The equation of state of the infinite-U Hubbard model on the trimerized chain

Spin-½ electrons move on an infinite one-dimensional lattice with sites A, B and C in each cell, and the operators c are projected so that no site is doubly occupied. Each cell's bonds, with the far end's cell offset in brackets, are of two types:
  α (in trimers): A–B, B–C, with t = 1
  β (between trimers): C–A(1), with t = 0.3
Each site has two bonds.

  H = −Σ_bonds t T_ij,

with T_ij = Σ_σ (c†_iσ c_jσ + h.c.) and n_i = n_i↑ + n_i↓. Let e(n) be the ground-state energy per site at n electrons per site. What do bounds on it prove about the chemical potential, the charge gap at n = 2/3 and phase separation?

Bounds are rounded outwards (lower ones down, upper ones up), and the lines' intercepts down. Percentages come from the printed numbers.

Lower bounds come from Anderson's argument. In a symmetry-averaged state equivalent terms have equal means, so one cell of H − μ Σ n_i has the same mean as any cluster operator h with the same total coefficient for each type of term. That mean is at least the lowest level of h over all particle numbers. The equivalent sites are A ~ C. The coefficients are optimized on the sites A0 B0 C0 A1 B1, and then on B0 C0 A1 B1 C1 A2 B2 C2 A3 B3, there with T_ij and S_i·S_j allowed on further pairs (S_i the spin at i), in 18 s a point. Sites are named by position, so B1 is site B of cell 1. Upper bounds are from matrix-product states of bond dimension up to 56. The gap between the two is given relative to the energy that the upper bound gains over uncorrelated sites, filled at random. These have energy 0.

At n = 2/3, with sites numbered from 1 as listed, the coefficients on five sites, at μ = 1.069, round to
  h = −0.5 T_12 − T_23 − 0.5 T_45 − 0.3 T_34 − 0.346 n_1 − 1.069 n_3 − 0.723 n_4 − 0.723 n_2 − 0.346 n_5.
With 0, 1, 2, … electrons the lowest levels are about 0.00, −2.02, −3.09, −3.584, −3.584, −3.21. The proved minimum gives e ≥ [−3.5838 + 1.069 × 2]/3 ≥ −0.4820. A separate certificate, not shown, has less rounded coefficients, and its own minimum over all particle numbers gives −0.4819.

The table's other lower bounds, including all those on 10 sites, come from separate certificates that are not shown. Unless stated otherwise, what follows uses the better lower bound in each row. Each certificate holds at every density, as a line of slope μ below e(n).
n | lower bound, 5 sites | lower bound, 10 sites | upper bound | gap | the better bound's line
1/9 | −0.1747 | −0.1739 | −0.1724 | 0.87% | −0.0064 − 1.508n
1/6 | −0.2621 | −0.2567 | −0.2547 | 0.79% | −0.0119 − 1.469n
1/3 | −0.4820 | −0.4784 | −0.4780 | 0.084% | −0.1831 − 0.886n
4/9 | −0.5216 | −0.5100 | −0.5053 | 0.93% | −0.4354 − 0.168n
1/2 | −0.5241 | −0.5152 | −0.5094 | 1.1% | −0.5167 + 0.003n
2/3 | −0.4819 | −0.4784 | −0.4780 | 0.084% | −1.0524 + 0.861n
7/9 | −0.3419 | −0.3353 | −0.3328 | 0.75% | −1.3955 + 1.363n
5/6 | −0.2621 | −0.2567 | −0.2547 | 0.79% | −1.4809 + 1.469n
8/9 | −0.1747 | −0.1739 | −0.1724 | 0.87% | −1.5144 + 1.508n
Exactly, e(0) = 0.

Since e is convex, its slopes on either side of n lie between those of any chords to a lower and a higher density. The best chords give:
  n = 1/9: μ ≥ (−0.1739 − 0)/(1/9) ≥ −1.57 and μ ≤ (−0.2547 + 0.1739)/(1/18) ≤ −1.45
  n = 1/6: μ ≥ (−0.2567 + 0.1724)/(1/18) ≥ −1.52 and μ ≤ (−0.4780 + 0.2567)/(1/6) ≤ −1.32
  n = 1/3: μ ≥ (−0.4784 + 0.2547)/(1/6) ≥ −1.35 and μ ≤ (−0.5053 + 0.4784)/(1/9) ≤ −0.24
  n = 4/9: μ ≥ (−0.5100 + 0.4780)/(1/9) ≥ −0.29 and μ ≤ (−0.5094 + 0.5100)/(1/18) ≤ 0.02
  n = 1/2: μ ≥ (−0.5152 + 0.5053)/(1/18) ≥ −0.18 and μ ≤ (−0.4780 + 0.5152)/(1/6) ≤ 0.23
  n = 2/3: μ ≥ (−0.4784 + 0.5094)/(1/6) ≥ 0.18 and μ ≤ (−0.3328 + 0.4784)/(1/9) ≤ 1.32
  n = 7/9: μ ≥ (−0.3353 + 0.4780)/(1/9) ≥ 1.28 and μ ≤ (−0.2547 + 0.3353)/(1/18) ≤ 1.46
  n = 5/6: μ ≥ (−0.2567 + 0.3328)/(1/18) ≥ 1.36 and μ ≤ (−0.1724 + 0.2567)/(1/18) ≤ 1.52
  n = 8/9: μ ≥ (−0.1739 + 0.2547)/(1/18) ≥ 1.45
The charge gap at n = 2/3, the jump of the slope, is at most 1.32 − 0.18 = 1.14. Chords cannot show that it is positive.

If two densities coexist, e is linear between them. That rules out these pairs, and any that enclose them:
  0 and 1/6: mixed with weights 1/3 and 2/3, they have energy at least −0.1712, but e(1/9) ≤ −0.1724;
  1/9 and 1/3: mixed with weights 3/4 and 1/4, they have energy at least −0.2501, but e(1/6) ≤ −0.2547;
  1/6 and 4/9: mixed with weights 2/5 and 3/5, they have energy at least −0.4087, but e(1/3) ≤ −0.4780;
  1/3 and 1/2: mixed with weights 1/3 and 2/3, they have energy at least −0.5030, but e(4/9) ≤ −0.5053;
  4/9 and 2/3: mixed with weights 3/4 and 1/4, they have energy at least −0.5021, but e(1/2) ≤ −0.5094;
  1/2 and 7/9: mixed with weights 2/5 and 3/5, they have energy at least −0.4073, but e(2/3) ≤ −0.4780;
  2/3 and 5/6: mixed with weights 1/3 and 2/3, they have energy at least −0.3306, but e(7/9) ≤ −0.3328;
  7/9 and 8/9: mixed with weights 1/2 and 1/2, they have energy at least −0.2546, but e(5/6) ≤ −0.2547.

At a given μ the density minimizes e − μn. A line a + sn and a trial value Φ of e − μn then require a + (s − μ)n ≤ Φ.
  At μ = −0.9 the state with n = 1/3 reaches −0.1780, so n ≥ (−0.1780 + 0.0119)/(−1.469 + 0.9) ≥ 0.29 and n ≤ (−0.1780 + 0.4354)/(−0.168 + 0.9) ≤ 0.36.
  At μ = −0.3 the state with n = 1/3 reaches −0.3780, so n ≥ (−0.3780 + 0.1831)/(−0.886 + 0.3) ≥ 0.33 and n ≤ (−0.3780 + 0.4354)/(−0.168 + 0.3) ≤ 0.44.
  At μ = 0.3 the state with n = 2/3 reaches −0.6780, so n ≥ (−0.6780 + 0.5167)/(0.003 − 0.3) ≥ 0.54 and n ≤ (−0.6780 + 1.0524)/(0.861 − 0.3) ≤ 0.67.
  At μ = 0.9 the state with n = 2/3 reaches −1.0780, so n ≥ (−1.0780 + 1.0524)/(0.861 − 0.9) ≥ 0.65 and n ≤ (−1.0780 + 1.3955)/(1.363 − 0.9) ≤ 0.69.